Tsirelson's bound for a Bell operator with 4 + 4 observables

Hermitian operators Aᵢ on one system and Bⱼ on another all square to 1. Let E₀ be the least mean of H over all such operators and all states. Does the bound for numbers ±1 still hold?
  (a) H = A₁(2B₁ + B₂ + 2B₃ + B₄) + A₂(2B₁ − 2B₃ − 2B₄) + A₃(2B₁ + B₃ − 2B₄) + A₄(B₂ + B₄)
  (b) H = A₁(B₁ + B₂ + B₃ + B₄) + A₂(B₁ + B₃ − B₄) + A₃(B₁ − B₃ − B₄) + A₄(B₂ + B₄)
  (c) H = A₁(B₁ + B₂ + B₃ + 2B₄) + A₂(B₁ − B₃ + B₄) + A₃(B₁ + B₃ + B₄) + A₄(2B₂ − B₄)
  (d) H = A₁(B₁ + B₂ + B₃ + 2B₄) + A₂(B₁ − 3B₃ + 3B₄) + A₃(2B₁ − 3B₃ − 2B₄) + A₄(B₂ + B₄)

Bounds are rounded outwards (lower ones down, upper ones up). Percentages come from the rounded numbers as printed.

(a) Write H = Σ AᵢCᵢ. With numbers ±1, the best A's give −Σ|Cᵢ|, and B₁ = 1 loses nothing. The signs of the B's give Σ|Cᵢ| = 11 for ++++, 11 for +++−, 7 for ++−+, 9 for ++−−, 7 for +−++, 11 for +−+−, 3 for +−−+, 13 for +−−−. So classically H ≥ −13.

For operators, with braces for anticommutators,
  C₁² = 10 + 2{B₁, B₂} + 4{B₁, B₃} + 2{B₁, B₄} + 2{B₂, B₃} + {B₂, B₄} + 2{B₃, B₄}
  C₂² = 12 − 4{B₁, B₃} − 4{B₁, B₄} + 4{B₃, B₄}
  C₃² = 9 + 2{B₁, B₃} − 4{B₁, B₄} − 2{B₃, B₄}
  C₄² = 2 + {B₂, B₄}
Weights are chosen roughly in proportion to 1/√⟨Cᵢ²⟩ at a numerical minimum of ⟨H⟩. The anticommutators cancel or fit into squares: W = C₁² + C₂² + C₃² + 2C₄² = 35 + 2{B₁, B₂} + 2{B₁, B₃} − 6{B₁, B₄} + 2{B₂, B₃} + 3{B₂, B₄} + 4{B₃, B₄} = 58 − [(2B₁ − B₂ − B₃ + 3B₄)² + 3(B₂ − B₃)² + (B₃ − B₄)²] ≤ 58. As ⟨AᵢCᵢ⟩² ≤ ⟨Cᵢ²⟩, Cauchy–Schwarz gives ⟨H⟩² ≤ (1 + 1 + 1 + 1/2)·58 = 203, and E₀ ≥ −√203 ≥ −14.2479.

In a singlet, spin components along unit vectors a and b have the mean product −a·b, so an Aᵢ along Cᵢ gives minus its length. With Pauli matrices Z and X, take B₁ = Z, B₂ = X, B₃ = X, B₄ = −(3/5)Z + (4/5)X. Then
  C₁ = (7/5)Z + (19/5)X, of length √410/5
  C₂ = (16/5)Z − (18/5)X, of length 2√145/5
  C₃ = (16/5)Z − (3/5)X, of length √265/5
  C₄ = −(3/5)Z + (9/5)X, of length 3√10/5
and ⟨H⟩ ≤ −14.0194, which breaks the classical bound.

Hence −14.2479 ≤ E₀ ≤ −14.0194, a gap of 22% of the trial state's violation of the classical bound (14.0194 − 13 = 1.0194).

(b) The signs of the B's give Σ|Cᵢ| = 8 for ++++, 6 for +++−, 6 for ++−+, 4 for ++−−, 4 for +−++, 6 for +−+−, 2 for +−−+, 8 for +−−−. So classically H ≥ −8.

For operators,
  C₁² = 4 + {B₁, B₂} + {B₁, B₃} + {B₁, B₄} + {B₂, B₃} + {B₂, B₄} + {B₃, B₄}
  C₂² = 3 + {B₁, B₃} − {B₁, B₄} − {B₃, B₄}
  C₃² = 3 − {B₁, B₃} − {B₁, B₄} + {B₃, B₄}
  C₄² = 2 + {B₂, B₄}
Then W = 2C₁² + 3C₂² + 3C₃² + 3C₄² = 32 + 2{B₁, B₂} + 2{B₁, B₃} − 4{B₁, B₄} + 2{B₂, B₃} + 5{B₂, B₄} + 2{B₃, B₄} = 53 − [(−B₁ − B₂ + 2B₃ − B₄)² + (1/2)(2B₁ − 3B₂ + 3B₄)² + (3/2)(B₂ − B₄)²] ≤ 53. So ⟨H⟩² ≤ (1/2 + 1/3 + 1/3 + 1/3)·53 = 159/2, and E₀ ≥ −√318/2 ≥ −8.9163.

Take B₁ = Z, B₂ = X, B₃ = (5/13)Z + (12/13)X, B₄ = −(5/13)Z + (12/13)X. Then
  C₁ = Z + (37/13)X, of length √1538/13
  C₂ = (23/13)Z, of length 23/13
  C₃ = Z − (24/13)X, of length √745/13
  C₄ = −(5/13)Z + (25/13)X, of length 5√26/13
and ⟨H⟩ ≤ −8.8467, which breaks the classical bound.

Hence −8.9163 ≤ E₀ ≤ −8.8467, a gap of 8.2% of the trial state's violation of the classical bound (8.8467 − 8 = 0.8467).

(c) The signs of the B's give Σ|Cᵢ| = 10 for ++++, 6 for +++−, 8 for ++−+, 6 for ++−−, 10 for +−++, 4 for +−+−, 8 for +−−+, 6 for +−−−. So classically H ≥ −10.

For operators,
  C₁² = 7 + {B₁, B₂} + {B₁, B₃} + 2{B₁, B₄} + {B₂, B₃} + 2{B₂, B₄} + 2{B₃, B₄}
  C₂² = 3 − {B₁, B₃} + {B₁, B₄} − {B₃, B₄}
  C₃² = 3 + {B₁, B₃} + {B₁, B₄} + {B₃, B₄}
  C₄² = 5 − 2{B₂, B₄}
Then W = C₁² + 3C₂² + 2C₃² + 2C₄² = 32 + {B₁, B₂} + 7{B₁, B₄} + {B₂, B₃} − 2{B₂, B₄} + {B₃, B₄} = 50 − [(1/2)(−B₂ + 2B₃ − B₄)² + (1/2)(−2B₁ + B₂ + 3B₄)² + 4(B₁ − B₄)²] ≤ 50. So ⟨H⟩² ≤ (1 + 1/3 + 1/2 + 1/2)·50 = 350/3, and E₀ ≥ −5√42/3 ≥ −10.8013.

Take B₁ = Z, B₂ = X, B₃ = (3/5)Z + (4/5)X, B₄ = Z. Then
  C₁ = (18/5)Z + (9/5)X, of length 9√5/5
  C₂ = (7/5)Z − (4/5)X, of length √65/5
  C₃ = (13/5)Z + (4/5)X, of length √185/5
  C₄ = −Z + 2X, of length √5
and ⟨H⟩ ≤ −10.5937, which breaks the classical bound.

Hence −10.8013 ≤ E₀ ≤ −10.5937, a gap of 35% of the trial state's violation of the classical bound (10.5937 − 10 = 0.5937).

(d) The signs of the B's give Σ|Cᵢ| = 11 for ++++, 7 for +++−, 15 for ++−+, 9 for ++−−, 7 for +−++, 9 for +−+−, 11 for +−−+, 13 for +−−−. So classically H ≥ −15.

For operators,
  C₁² = 7 + {B₁, B₂} + {B₁, B₃} + 2{B₁, B₄} + {B₂, B₃} + 2{B₂, B₄} + 2{B₃, B₄}
  C₂² = 19 − 3{B₁, B₃} + 3{B₁, B₄} − 9{B₃, B₄}
  C₃² = 17 − 6{B₁, B₃} − 4{B₁, B₄} + 6{B₃, B₄}
  C₄² = 2 + {B₂, B₄}
Then W = 3C₁² + 2C₂² + 2C₃² + 5C₄² = 103 + 3{B₁, B₂} − 15{B₁, B₃} + 4{B₁, B₄} + 3{B₂, B₃} + 11{B₂, B₄} = 163 − [(3/4)(5B₁ − B₂ + 4B₃)² + (1/52)(13B₁ + 3B₂ − 16B₄)² + (131/13)(B₂ − B₄)²] ≤ 163. So ⟨H⟩² ≤ (1/3 + 1/2 + 1/2 + 1/5)·163 = 3749/15, and E₀ ≥ −15.8093.

Take B₁ = Z, B₂ = (3/5)Z + (4/5)X, B₃ = −(12/13)Z + (5/13)X, B₄ = (3/5)Z + (4/5)X. Then
  C₁ = (122/65)Z + (181/65)X, of length √47645/65
  C₂ = (362/65)Z + (81/65)X, of length √137605/65
  C₃ = (232/65)Z − (179/65)X, of length √85865/65
  C₄ = (6/5)Z + (8/5)X, of length 2
and ⟨H⟩ ≤ −15.5731, which breaks the classical bound.

Hence −15.8093 ≤ E₀ ≤ −15.5731, a gap of 41% of the trial state's violation of the classical bound (15.5731 − 15 = 0.5731).